Moments of a positive wave function for a hindered plane rotor

(a) A plane rotor has H = −d²/dθ² + V with V = −5 cos 2θ, on 2π-periodic functions and in units of its rotational constant. E₀ is its lowest energy. Enclose E₀ by the method of Handy and Bessis, with no trial state.
(b) As in (a), with V = −8 cos 2θ.

Bounds are rounded outwards (lower ones down, upper ones up). Gaps and percentages come from the rounded numbers as printed.

(a) The ground state has no node, so work among states even in θ. With c = cos θ ∈ [−1, 1], V = 5 − 10c².

The lowest eigenfunction ψ is positive, so μₙ = (c²ⁿ, ψ) are moments of a positive measure; set μ₀ = 1. Moving H onto the test function gives Eμₙ = (Hc²ⁿ, ψ), which fixes each next moment.

Eμ₀ = 5μ₀ − 10μ₁ gives μ₁ = (5 − E)/10. As 1 − c² ≥ 0, μ₀ − μ₁ ≥ 0, that is E ≥ −5. As c² ≥ 0, μ₁ ≥ 0, that is E ≤ 5.

Eμ₁ = −2μ₀ + 9μ₁ − 10μ₂ gives μ₂ = (E² − 14E + 25)/100. As c²(1 − c²) ≥ 0, μ₁ − μ₂ ≥ 0, that is −E² + 4E + 25 ≥ 0. Its real zeros are near −3.385 and 7.39. It is negative on [−5, −3.4], so E₀ > −3.4. By Cauchy–Schwarz, μ₀μ₂ − μ₁² ≥ 0, that is E ≤ 0.

Eμ₂ = −12μ₁ + 21μ₂ − 10μ₃ gives μ₃ = (−E³ + 35E² − 199E − 75)/1000. By Cauchy–Schwarz with weight 1 − c², (μ₀ − μ₁)(μ₂ − μ₃) − (μ₁ − μ₂)² ≥ 0, that is −3E³ − 8E² + 105E + 250 ≥ 0. Its real zeros are near −6.15, −2.3286 and 5.82. It is negative on [−3.4, −2.33], so E₀ > −2.33. By Cauchy–Schwarz with weight c², μ₁μ₃ − μ₂² ≥ 0, that is −3E³ + 32E² − 55E − 250 ≥ 0. Its real zero is near −1.9445. It is negative on [−1.94, 0], so E₀ < −1.94.

Eμ₃ = −30μ₂ + 41μ₃ − 10μ₄ gives μ₄ = (E⁴ − 76E³ + 1334E² − 3884E − 10575)/10000. By Cauchy–Schwarz with weight c² − c⁴, (μ₁ − μ₂)(μ₃ − μ₄) − (μ₂ − μ₃)² ≥ 0, that is −E⁵ + 24E⁴ − 94E³ − 704E² + 2415E + 7000 ≥ 0. Its real zeros are near −4.17, −2.16515, 5.61, 8.55 and 16.2. It is negative on [−2.33, −2.166], so E₀ > −2.166. By Cauchy–Schwarz with weight c⁴, μ₂μ₄ − μ₃² ≥ 0, that is −E⁵ + 40E⁴ − 534E³ + 2140E² + 1055E − 13500 ≥ 0. Its real zeros are near −2.13063, 4.00 and 5.36. It is negative on [−2.13, −1.94], so E₀ < −2.13.

Eμ₄ = −56μ₃ + 69μ₄ − 10μ₅ gives μ₅ = (−E⁵ + 145E⁴ − 6018E³ + 76330E² − 145981E − 687675)/100000. As c⁴(1 − c²)³ ≥ 0, μ₂ − 3μ₃ + 3μ₄ − μ₅ ≥ 0, that is E⁵ − 115E⁴ + 4038E³ − 45810E² + 75161E + 417925 ≥ 0. Its real zeros are near −2.155815, 5.63, 16.3, 35.0 and 60.2. It is negative on [−2.166, −2.1559], so E₀ > −2.1559. As c⁶(1 − c²)² ≥ 0, μ₃ − 2μ₄ + μ₅ ≥ 0, that is −E⁵ + 125E⁴ − 4598E³ + 53150E² − 88201E − 483675 ≥ 0. Its real zeros are near −2.149853, 5.61, 16.1, 35.8 and 69.7. It is negative on [−2.1498, −2.13], so E₀ < −2.1498.

So −2.1559 ≤ E₀ ≤ −2.1498, a gap of 0.21% of the zero-point energy (2.85). Numerically (uncertified) E₀ ≈ −2.15308. On the same scale the lower bounds −5.0000, −3.4000, −2.3300, −2.1660 and −2.1559 miss it by 100%, 44%, 6.2%, 0.45% and 0.099%, and the upper bounds 5.0000, 0.0000, −1.9400, −2.1300 and −2.1498 by 251%, 76%, 7.5%, 0.81% and 0.12%.

(b) With c = cos θ ∈ [−1, 1], V = 8 − 16c².

Eμ₀ = 8μ₀ − 16μ₁ gives μ₁ = (8 − E)/16. As 1 − c² ≥ 0, μ₀ − μ₁ ≥ 0, that is E ≥ −8. As c² ≥ 0, μ₁ ≥ 0, that is E ≤ 8.

Eμ₁ = −2μ₀ + 12μ₁ − 16μ₂ gives μ₂ = (E² − 20E + 64)/256. As c²(1 − c²) ≥ 0, μ₁ − μ₂ ≥ 0, that is −E² + 4E + 64 ≥ 0. Its real zeros are near −6.246 and 10.2. It is negative on [−8, −6.3], so E₀ > −6.3. By Cauchy–Schwarz, μ₀μ₂ − μ₁² ≥ 0, that is E ≤ 0.

Eμ₂ = −12μ₁ + 24μ₂ − 16μ₃ gives μ₃ = (−E³ + 44E² − 352E)/4096. By Cauchy–Schwarz with weight 1 − c², (μ₀ − μ₁)(μ₂ − μ₃) − (μ₁ − μ₂)² ≥ 0, that is −3E³ − 20E² + 192E + 1024 ≥ 0. Its real zeros are near −9.63, −4.6521 and 7.62. It is negative on [−6.3, −4.66], so E₀ > −4.66. By Cauchy–Schwarz with weight c², μ₁μ₃ − μ₂² ≥ 0, that is −3E³ + 44E² − 64E − 1024 ≥ 0. Its real zero is near −3.7635. It is negative on [−3.76, 0], so E₀ < −3.76.

Eμ₃ = −30μ₂ + 44μ₃ − 16μ₄ gives μ₄ = (E⁴ − 88E³ + 1808E² − 5888E − 30720)/65536. By Cauchy–Schwarz with weight c² − c⁴, (μ₁ − μ₂)(μ₃ − μ₄) − (μ₂ − μ₃)² ≥ 0, that is −5E⁵ + 120E⁴ − 80E³ − 11008E² + 18432E + 229376 ≥ 0. Its real zeros are near −7.46, −4.32131, 6.90, 12.9 and 16.0. It is negative on [−4.66, −4.322], so E₀ > −4.322. By Cauchy–Schwarz with weight c⁴, μ₂μ₄ − μ₃² ≥ 0, that is −5E⁵ + 248E⁴ − 4176E³ + 19712E² + 59392E − 491520 ≥ 0. Its real zero is near −4.20037. It is negative on [−4.2, −3.76], so E₀ < −4.2.

Eμ₄ = −56μ₃ + 72μ₄ − 16μ₅ gives μ₅ = (−E⁵ + 160E⁴ − 7248E³ + 96640E² − 77824E − 2211840)/1048576. As c⁴(1 − c²)³ ≥ 0, μ₂ − 3μ₃ + 3μ₄ − μ₅ ≥ 0, that is E⁵ − 112E⁴ + 3792E³ − 39552E² − 16384E + 999424 ≥ 0. Its real zeros are near −4.29528, 6.97, 17.1, 32.9 and 59.3. It is negative on [−4.322, −4.296], so E₀ > −4.296. As c⁶(1 − c²)² ≥ 0, μ₃ − 2μ₄ + μ₅ ≥ 0, that is −E⁵ + 128E⁴ − 4688E³ + 50048E² + 20480E − 1228800 ≥ 0. Its real zeros are near −4.26258, 6.75, 16.2, 35.8 and 73.5. It is negative on [−4.262, −4.2], so E₀ < −4.262.

So −4.296 ≤ E₀ ≤ −4.262, a gap of 0.91% of the zero-point energy (3.72). Numerically (uncertified) E₀ ≈ −4.2805. On the same scale the lower bounds −8.000, −6.300, −4.660, −4.322 and −4.296 miss it by 100%, 54%, 10%, 1.1% and 0.42%, and the upper bounds 8.000, 0.000, −3.760, −4.200 and −4.262 by 330%, 115%, 14%, 2.2% and 0.50%.